Effective mass along ∇z from the ground state's density, in a tetragonal lattice with space group P4₂2₁2

In the infinite continuum, H = −∇² + (∇²√ρ)/√ρ has ground state √ρ, where

ρ = 1 + 0.3 C₁ + 0.6 C₂ − 0.15 C₃
C₁ = cos x cos z + cos y cos z
C₂ = sin x sin y cos z
C₃ = cos x sin 2z − cos y sin 2z

The coordinates are the phases of the reciprocal basis vectors, in which ∇² = ∂x² + ∂y² + 0.75∂z². For small k along ∇z the lowest band is φ|k|². Bound φ = m/m*, which is also a mean-field condensate's superfluid fraction at this density.

Bounds are rounded outwards (lower ones down, upper ones up). Percentages come from the printed numbers.

For periodic u, the state √ρ exp(iκ(z + u)) has energy κ²J, where J = ⟨ρ|∇(z + u)|²⟩ is a mean over the cell. The best u is exact to order κ², so φ = min J/0.75. Subdividing the cell proves 0.24 ≤ ρ ≤ 1.76, so φ ≥ 0.24. By Cauchy–Schwarz, any conserved current also gives a lower bound. A uniform one gives φ ≥ 1/⟨1/ρ⟩ ≥ 0.87, and straight streamlines (Leggett) the mean of each line's harmonic mean, φ ≥ 0.88. At fixed z, ρ averages to 1, so no u(z) improves on φ ≤ 1.

Any u has a residual r = ∇·ρ∇(z + u), and correcting it would lower J by exactly ⟨r (−∇·ρ∇)⁻¹ r⟩. Replacing ρ there by its extremes puts the minimum between J − R/0.24 and J − R/1.76, where R = ⟨r (−∇²)⁻¹ r⟩. These 15 waves are needed, with −∇²f = tf:

wave | t | mean square
f₁ = cos x sin z + cos y sin z | 1.75 | 1/2
f₂ = sin x sin y sin z | 2.75 | 1/8
f₃ = cos x cos 2z − cos y cos 2z | 4 | 1/2
f₄ = sin 2z | 3 | 1/2
f₅ = cos 2x cos z − cos 2y cos z | 4.75 | 1/2
f₆ = cos x cos y sin 2z | 5 | 1/8
f₇ = sin 2x sin y cos z − sin x sin 2y cos z | 5.75 | 1/4
f₈ = cos 2x sin 2z + cos 2y sin 2z | 7 | 1/2
f₉ = sin 2x sin y sin 2z + sin x sin 2y sin 2z | 8 | 1/4
f₁₀ = cos 2x cos 3z − cos 2y cos 3z | 10.75 | 1/2
f₁₁ = cos 2x cos 2y sin 2z | 11 | 1/8
f₁₂ = sin 2x sin y cos 3z − sin x sin 2y cos 3z | 11.75 | 1/4
f₁₃ = sin 4z | 12 | 1/2
f₁₄ = cos x cos y sin 4z | 14 | 1/8
f₁₅ = cos 2x sin 4z + cos 2y sin 4z | 16 | 1/2

∇z·∇C₁ = −0.75 f₁, ∇z·∇C₂ = −0.75 f₂ and ∇z·∇C₃ = 1.5 f₃. So u = 0 has r = −0.225 f₁ − 0.45 f₂ − 0.225 f₃ and R = 0.225²×(1/2)/1.75 + 0.45²×(1/8)/2.75 + 0.225²×(1/2)/4 ≈ 0.03000, giving 0.833 ≤ φ ≤ 0.978, which gains nothing from below. Next vary u in f₁, f₂ and f₃.

−∇·(C₁∇f₁) = (3/4) f₄ + (5/2) f₆ + (7/8) f₈
−∇·(C₂∇f₁) = (7/8) f₉
−∇·(C₃∇f₁) = (5/16) f₅ − (17/16) f₁₀
−∇·(C₁∇f₂) = (9/8) f₉
−∇·(C₂∇f₂) = (3/16) f₄ − (7/16) f₈ + (11/16) f₁₁
−∇·(C₃∇f₂) = (9/16) f₇ − (21/16) f₁₂
−∇·(C₁∇f₃) = (7/8) f₅ + (13/8) f₁₀
−∇·(C₂∇f₃) = (7/8) f₇ + (13/8) f₁₂
−∇·(C₃∇f₃) = 3 f₁₃ − 7 f₁₄ + 2 f₁₅

With coefficients c₁, c₂ and c₃, J = 0.75 + 0.225 c₁ + 0.1125 c₂ + 0.225 c₃ + 0.875 c₁² + 0.34375 c₂² + 2 c₃². Near its minimum, u = −0.13 f₁ − 0.16 f₂ − 0.06 f₃ has J ≈ 0.72004 and
r = 0.0025 f₁ − 0.01 f₂ + 0.015 f₃ + 0.04725 f₄ + 0.00965625 f₅ + 0.0975 f₆ + 0.018 f₇ − 0.007875 f₈ + 0.12225 f₉ + 0.04996875 f₁₀ + 0.066 f₁₁ + 0.09 f₁₂ − 0.027 f₁₃ + 0.063 f₁₄ − 0.018 f₁₅.
Then R ≈ 0.00155 (its largest parts being 30% from f₉, 24% from f₄ and 15% from f₆), so 0.9514 ≤ φ ≤ 0.9589. The best u has the symmetry of ∇z·∇ρ, and all such waves up to a cutoff give:

symmetrized waves in u | J/0.75 ≤ | φ ≥ | φ ≤ | width/(1 − φ) | time
5 with t ≤ 4 | 0.9595 | 0.9530 | 0.9587 | 13% | 0.9 ms
11 with t ≤ 7 | 0.9592 | 0.9539 | 0.9585 | 11% | 2 ms
25 with t ≤ 11.75 | 0.95788 | 0.95706 | 0.95777 | 1.7% | 5 ms
56 with t ≤ 20 | 0.95768 | 0.95753 | 0.95766 | 0.31% | 2 ms
124 with t ≤ 35 | 0.9576328 | 0.9576224 | 0.9576314 | 0.021% | 6 ms
275 with t ≤ 58.75 | 0.95762930 | 0.95762864 | 0.95762921 | 0.0013% | 10 ms

So 1.04424550 ≤ m*/m ≤ 1.04424613. Second order in ρ − 1 gives 1 − 0.03000/0.75, which is provably too high, by about 5.6% of 1 − φ. Along ∇x, φ lies in [0.9670, 0.9672], so that direction is lighter.

Changing the modulation gives:

ρ | second order | certified φ
1 + 0.15 C₁ + 0.3 C₂ − 0.075 C₃ | 0.9900 | [0.9898, 0.9899]
1 + 0.6 C₂ − 0.15 C₃ | 0.9793 | [0.9785, 0.9786]
1 + 0.3 C₁ − 0.15 C₃ | 0.9723 | [0.9713, 0.9714]
1 + 0.3 C₁ + 0.6 C₂ | 0.9684 | [0.9666, 0.9667]